Moment hierarchy for the spin-5/2 Heisenberg model on the bond-decorated fluorite net, J = (1, 0.5)

Spins 5/2 sit on the infinite fluorite net with an extra site on every bond. Its 3D cell has eleven sites (A, B1, B2, C1 to C8), and C7(0,0,−1) is C7 shifted by (0,0,−1) cells. Each cell's 16 bonds form two symmetry classes:
class 1, J₁ = 1: A–C1, A–C2, A–C3, A–C4, A–C5, A–C6, A–C7(0,0,−1), A–C8 (making eight-arm stars)
class 2, J₂ = 0.5: B1–C2, B1–C4(0,−1,0), B1–C7, B1–C8(−1,0,0), B2–C1(0,0,−1), B2–C3, B2–C5(1,0,0), B2–C6(0,1,0) (making four-arm stars)
H = Σ J Sᵢ·Sⱼ counts each bond once, with ħ = 1. Bound the ground-state energy per site, e.

Bounds and proved ranges are rounded outwards (lower ends down, upper ends up), and a tiny safety margin can shift even round values. Gaps and percentages come from the printed numbers.

Let c₁, c₂ be the means of ⟨S·S⟩ over each class. Then e = (8/11)c₁ + (4/11)c₂. Squares give a first bound. Their four-spin terms cancel by S×S = iS, and an unbonded pair is given its extreme S·S.
Let S be A's spin, and L₁ the sum over C1, C2, C3, C4, C5, C6, C7(0,0,−1), C8. For U = −21S − 2.5 L₁ + iS×L₁ and V = 52.5 + S·L₁,
  0 ≤ U†·U + V² = 6615 + 246S·L₁ + 15L₁².
On average S·L₁ = 8c₁ and L₁² ≤ 420, so 1968c₁ ≥ −12915.
Let S be B1's spin, and L₂ the sum over C2, C4(0,−1,0), C7, C8(−1,0,0). For U = −11S − 2.5 L₂ + iS×L₂ and V = 27.5 + S·L₂,
  0 ≤ U†·U + V² = 1815 + 126S·L₂ + 15L₂².
On average S·L₂ = 4c₂ and L₂² ≤ 110, so 504c₂ ≥ −3465.
Multiplying by 739/2000000 and 1443/2000000 and adding gives e ≥ −7.27209 + R, with the remainder R = 0.0001 c₁ + 0.0000004 c₂ (rounded away from zero). Since c₁ ≥ −35/4 and c₂ ≥ −35/4, R ≥ −0.00088. So e ≥ −7.2730.

Any state bounds e from above. These repeat a unit along the given cell vectors, perhaps with commuting or disjoint gates on top, so that interval arithmetic can evaluate them on the infinite lattice.
optimized unit | repeated by | e ≤
eleven unentangled spins | (1,0,0) (0,1,0) (0,0,1) | −6.8181
eleven spins with 16 commuting gates exp(−iθSᶻSᶻ), one a bond, in local axes | (1,0,0) (0,1,0) (0,0,1) | −7.1473
two 6-site, one 4-site and three 2-site clusters | (1,0,0) (0,1,2) (0,1,0) | −7.0013
two 6-site, one 4-site and three 2-site clusters joined by six 2-site gates | (1,0,0) (0,1,2) (0,1,0) | −7.0671

The matrix ⟨P†Q⟩ over any list of operators is positive semidefinite in every state. A ground state averaged over symmetries keeps its energy, so entries can be equated under translations and 48 point operations, and many vanish or coincide by spin symmetries and time reversal. Optimizing over the remaining entries, or moments, is a semidefinite program, whose dual certificate is verified in interval arithmetic. Lists are centred on A, B1 and C1, with 1 included, and reach is the sum of an operator's sites' distances from the centre, in bonds. For example, with A, C1, C2 as sites 0 to 2, the matrix's real part, summed over components, includes
P \ Q | S₀ | S₁ | S₂ | iS₀×S₁ | iS₀×S₂
S₀ | 35/4 | c₁ | c₁ | −c₁ | −c₁
S₁ | c₁ | 35/4 | ⟨S₁·S₂⟩ | c₁ | 0
S₂ | c₁ | ⟨S₁·S₂⟩ | 35/4 | 0 | c₁
iS₀×S₁ | −c₁ | c₁ | 0 | 1225/16 − c₁ − ⟨(S₀·S₁)²⟩ | (35/4)⟨S₁·S₂⟩ − Re⟨(S₀·S₁)(S₀·S₂)⟩
iS₀×S₂ | −c₁ | 0 | c₁ | (35/4)⟨S₁·S₂⟩ − Re⟨(S₀·S₁)(S₀·S₂)⟩ | 1225/16 − c₁ − ⟨(S₀·S₂)²⟩

rung | operators added (how many at each centre) | moments | e ≥ | relative gap to −7.1473 | uncertified c₁, c₂ | seconds
1 | Sᵢ to reach 1 (9+5+3) | 7 | −9.5455 | 34% | −8.75, −8.75 | <0.1
2 | Sᵢ to reach 4 (53+59+62) | 82 | −9.5455 | 34% | −8.75, −8.75 | 0.1
3 | Sᵢ·Sⱼ on bonds to reach 9 (136+124+100) | 273 | −9.5455 | 34% | −8.75, −8.75 | 0.6
4 | Sᵢ×Sⱼ on bonds to reach 7 (64+64+64) | 459 | −7.3400 | 2.7% | −6.64, −6.90 | 2
5 | rank-2 SᵢSⱼ on bonds to reach 7 (64+64+64) | 459 | −7.3400 | 2.7% | −6.64, −6.90 | 2
6 | products of spins two steps apart to reach 2 (108+30+33) | 952 | −7.1991 | 0.72% | −6.50, −6.79 | 4
7 | three-spin products to reach 3 (144+40+44) | 1326 | −7.1943 | 0.66% | −6.50, −6.78 | 6
8 | Sᵢ to reach 5 (125+119+86); Sᵢ·Sⱼ on bonds to reach 11 (208+184+196); Sᵢ×Sⱼ on bonds to reach 9 (136+124+100); rank-2 SᵢSⱼ on bonds to reach 9 (136+124+100); products of spins two steps apart to reach 4 (180+114+135); three-spin products to reach 6 (240+152+180) | 4335 | −7.1928 | 0.64% | −6.50, −6.78 | 81
Rank 2 is the symmetric traceless part of the tensor product, and pairs two steps apart get all three products. Three-spin products live on connected triples, as Sᵢ(Sⱼ·Sₖ) and Sᵢ·(Sⱼ×Sₖ). The levels of a four-arm star require 4c₂ ≥ −27.5, but rungs 1, 2, 3, 4 and 5 have −35.00, −35.00, −35.00, −27.60 and −27.60. Rung 6 has −27.16.

Starting from rung 7's −7.1943, each group of operators is either dropped or extended by one shell, and the extensions' gains were used to choose rung 8:
operators | e ≥ if dropped | next reach (how many) | moments | e ≥ if extended
Sᵢ | −7.2073 | 5 (125+119+86) | 1606 | −7.1942
Sᵢ·Sⱼ on bonds | −7.1969 | 11 (208+184+196) | 1564 | −7.1943
Sᵢ×Sⱼ on bonds | −7.3578 | 9 (136+124+100) | 1669 | −7.1941
rank-2 SᵢSⱼ on bonds | −7.1943 | 9 (136+124+100) | 1669 | −7.1943
products of spins two steps apart | −7.1977 | 4 (180+114+135) | 1863 | −7.1936
three-spin products | −7.1991 | 5 (144+40+140) | 1823 | −7.1940
Dropping Sᵢ×Sⱼ on bonds costs most, 0.1635 or 348% of that rung's gap. Of the extensions that were run, that of products of spins two steps apart gains most, 0.0007 or 1.5% of that rung's gap. Adding products of spins two steps apart gained 0.1409 at first, but only 0.0034 of that is lost by dropping them now.

Rung 8 raises the −7.2730 worked out above to −7.1928, with a separate certificate that isn't printed. So −7.1928 ≤ e ≤ −7.1473, which is 0.3292 to 0.3747 below the unentangled state's −6.8181. Quantum Monte Carlo on 704 sites at temperature 1/20 gives an uncertified −7.1893 ± 0.0016, 7.7% of the way from the lower bound to the upper. Minimizing and maximizing a mean under rung 7 and e ≤ −7.1473 bounds it too.
symmetry-averaged mean | rung 8, uncertified | best trial state | proved range
c₁ | −6.501 | −6.479 | −6.554 to −6.396
c₂ | −6.777 | −6.696 | −6.862 to −6.547
S·S on A–B1 (2 steps) | 5.782 | not run | 5.314 to 6.095
S·S on A–C7 (3 steps) | −5.853 | not run | −6.174 to −5.337
S·S on A–A(1,0,0) (4 steps) | 5.640 | not run | 4.730 to 6.248 (valid, but the solve stopped short)

At other values of J₂, rung 7 and a state with commuting gates, its repeating unit and angles chosen afresh for each row, give these bounds, beside the rung's uncertified means:
J₂ | e ≥ | e ≤ | relative gap | c₁ | c₂ | S·S on A–B1
−0.1 | −5.2244 | −5.2041 | 0.39% | −6.56 | 6.21 | −5.93
0.1 | −5.2426 | −5.2165 | 0.50% | −6.55 | −6.57 | 5.97
0.3 | −6.2117 | −6.1759 | 0.58% | −6.52 | −6.73 | 5.86
0.7 | −8.1824 | −8.1229 | 0.73% | −6.49 | −6.80 | 5.74
0.9 | −9.1733 | −9.1004 | 0.80% | −6.48 | −6.82 | 5.71
1.3 | −11.1596 | −11.0584 | 0.92% | −6.46 | −6.83 | 5.67